Exactly solvable pieces for the spin-1/2 Heisenberg model on the ruby lattice, J = (1, 1)

Spins 1/2 sit on the infinite ruby lattice (3.4.6.4). Its 2D cell has six sites (A1 to A6), and A4(0,1) is A4 shifted by (0,1) cells. Each cell's twelve bonds form two symmetry classes:
class 1, J₁ = 1: A1–A3, A1–A6, A2–A4, A2–A5, A3–A6, A4–A5 (making triangles)
class 2, J₂ = 1: A1–A2, A1–A4(0,1), A2–A3(−1,0), A3–A5(0,1), A4–A6(−1,0), A5–A6 (making hexagons)
H = Σ J Sᵢ·Sⱼ counts each bond once, with ħ = 1. Bound the ground-state energy per site, e.

Decimal bounds are rounded outwards (lower ones down, upper ones up). Gaps and percentages come from the printed numbers.

Let cₖ be the mean of ⟨S·S⟩ over class k. The classes have 1 and 1 bonds per site, so e = c₁ + c₂. An operator inequality on a small piece, averaged over its symmetry copies, constrains c₁ and c₂ in any state. Minimizing e under such constraints gives a lower bound. A piece's sites are numbered as listed, and a sum of spins shares its letter with its quantum number.

Single bonds allow −3/4 ≤ c₁, c₂ ≤ 1/4, so e ≥ −3/2, with the optimum c = (−3/4, −3/4).

Stars.
(a) On the four-arm star {A1, A2, A3, A6, A4(0,1)}, K = S₂+S₃+S₄+S₅ and T = S₁+K give S₁·K = (1/2)T(T+1) − (1/2)K(K+1) − 3/8, with minimum −3/2 at (K, T) = (2, 3/2) (next −1 at (1, 1/2), then 0 at (0, 1/2)). Its bonds 1–3, 1–4 (class 1) and 1–2, 1–5 (class 2) give 2c₁ + 2c₂ ≥ −3/2, which the last optimum's −3 violates.
By (a), e = (1/2)(2c₁ + 2c₂) ≥ −3/4, now at c = (−1/4, −1/2).

Simplices.
(b) On the triangle {A1, A3, A6}, T = S₁+S₂+S₃ gives S₁·S₂ + S₁·S₃ + S₂·S₃ = (1/2)T(T+1) − 9/8, with minimum −3/4 at T = 1/2 (next 3/4 at 3/2). Its three bonds of class 1 give 3c₁ ≥ −3/4, which the last optimum's −3/4 just meets.
They gain nothing, as c = (−1/4, −1/2) still satisfies the one inequality kept for these pieces.

Complete multipartite pieces.
(c) On the square {A1, A5, A2, A6} (opposite corners first), K = S₁+S₂, L = S₃+S₄ and T = K+L give K·L = (1/2)T(T+1) − (1/2)L(L+1) − (1/2)K(K+1), with minimum −2 at (K, L, T) = (1, 1, 0) (next −1 at (1, 1, 1)). Its bonds 1–4, 2–3 (class 1) and 1–3, 2–4 (class 2) give 2c₁ + 2c₂ ≥ −2, which the last optimum's −3/2 satisfies.
They gain nothing, as c = (−1/4, −1/2) still satisfies the one inequality kept for these pieces.

Pieces with weighted inner bonds.
(d) On the 5-site piece {A1, A2, A4(0,1), A3, A6}, K = S₄+S₅, L = S₂+S₃+K and T = S₁+L give 2S₁·L + S₄·S₅ = T(T+1) − L(L+1) + (1/2)K(K+1) − 3/2, with minimum −11/4 at (K, L, T) = (0, 1, 1/2) and (1, 2, 3/2) (next −7/4 at (1, 1, 1/2)). Its bonds 1–4, 1–5, 4–5 (class 1) and 1–2, 1–3 (class 2), counted with their weights, give 5c₁ + 4c₂ ≥ −11/4, which the last optimum's −13/4 violates.
The new optimum also rests on a piece of an earlier kind.
(e) On the two-arm star {A1, A2, A4(0,1)}, K = S₂+S₃ and T = S₁+K give S₁·K = (1/2)T(T+1) − (1/2)K(K+1) − 3/8, with minimum −1 at (K, T) = (1, 1/2) (next 0 at (0, 1/2), then 1/2 at (1, 3/2)). Its two bonds of class 2 give 2c₂ ≥ −1, which the last optimum's −1 just meets.
By (e) and (d), e = (1/10)(2c₂) + (1/5)(5c₁ + 4c₂) ≥ −1/10 − 11/20 = −13/20, now at c = (−3/20, −1/2).

Trial states give upper bounds.
Point the spins in a plane, with A1 at 0°, A2 at 180°, A3 at 120°, A4 at 300°, A5 at 60°, A6 at 240°, and turn them by 120° and 240° per cell along the two axes. Then c₁ = (1/4)cos 120° and c₂ = (1/4)cos 180°, so e ≤ −3/8 = −0.375.
Put A2 and A6 down and A1, A3, A4 and A5 up, reversing with each step along the second axis. Then 4 of 6 and 6 of 6 bonds are antiparallel, so c = (−1/12, −1/4) and e ≤ −1/3 < −0.3333.
On each antiparallel bond, with i up and j down, now apply exp(−2iθ SˣᵢSʸⱼ), and write s = sin θ, u = cos θ. These gates commute, and a partner of spin S shortens a site's mean spin by u^(2S). Summing 2S over a site's partners gives m = 3 (A1, A3, A4, A5) and 4 (A2, A6). With g = uᵐ⁻¹, a gated bond's ⟨S·S⟩ is multiplied by gᵢgⱼ + s(gᵢ + gⱼ), and any other's by u^(2S) for each partner that its ends don't share:
  c₁ = (1/12)u⁴ − (1/6)u⁵ − (1/6)su² − (1/6)su³
  c₂ = −(1/12)u⁴ − (1/6)u⁵ − (1/3)su² − (1/6)su³
At s = 0.35, c ≈ (−0.155187, −0.334709) and e ≤ −0.4898.
Or isolate the bonds {A1, A2}, {A3, A6} and {A4, A5}, repeated in every cell. Rotation-averaged ground states make all other bonds vanish. So e ≤ (−3 × 3/4)/6 = −3/8 = −0.375.

Each row keeps the pieces above it, except in the last column. Gaps run from the exact fractions above to the −0.4898 of the gated state, relative to its magnitude.
pieces added | inequalities kept for these pieces (the strongest for each left side) | e ≥ | gap | e ≥ from these and single bonds
single bonds | 4 | −1.5000 | 206% | −1.5000
stars | 5 | −0.7500 | 53% | −0.7500
simplices | 1 | −0.7500 | 53% | −1.0000
complete multipartite pieces | 1 | −0.7500 | 53% | −1.0000
pieces with weighted inner bonds | 5 | −0.6500 | 33% | −0.7000
The last column also rests on:
  for simplices, e = c₂ + (1/3)(3c₁) ≥ −3/4 − 1/4 = −1
  for complete multipartite pieces, e = (1/2)(2c₁ + 2c₂) ≥ −1
  for pieces with weighted inner bonds, e = (1/5)c₂ + (1/5)(5c₁ + 4c₂) ≥ −3/20 − 11/20 = −7/10
Of the inequalities kept in all rows together, seven aren't printed above, as no bound in the table needs them.

So −0.6500 ≤ e ≤ −0.4898. The gated state leaves slack 0.3306 in (e) and 0.6352 in (d). Multiplied by 1/10 and 1/5, that is 21% and 79% of the gap of 0.1602. With e ≤ −0.4898, the inequalities above force −0.250 ≤ c₁ ≤ 0.011; −0.500 ≤ c₂ ≤ −0.239.

Varying J₂ alone needs no new inequality. The bound is then a broken line:
J₂ | optimal c | e ≥
0 to 4/5 | (−1/4, −3/8) | −1/4 − (3/8)J₂
4/5 to 2 | (−3/20, −1/2) | −3/20 − (1/2)J₂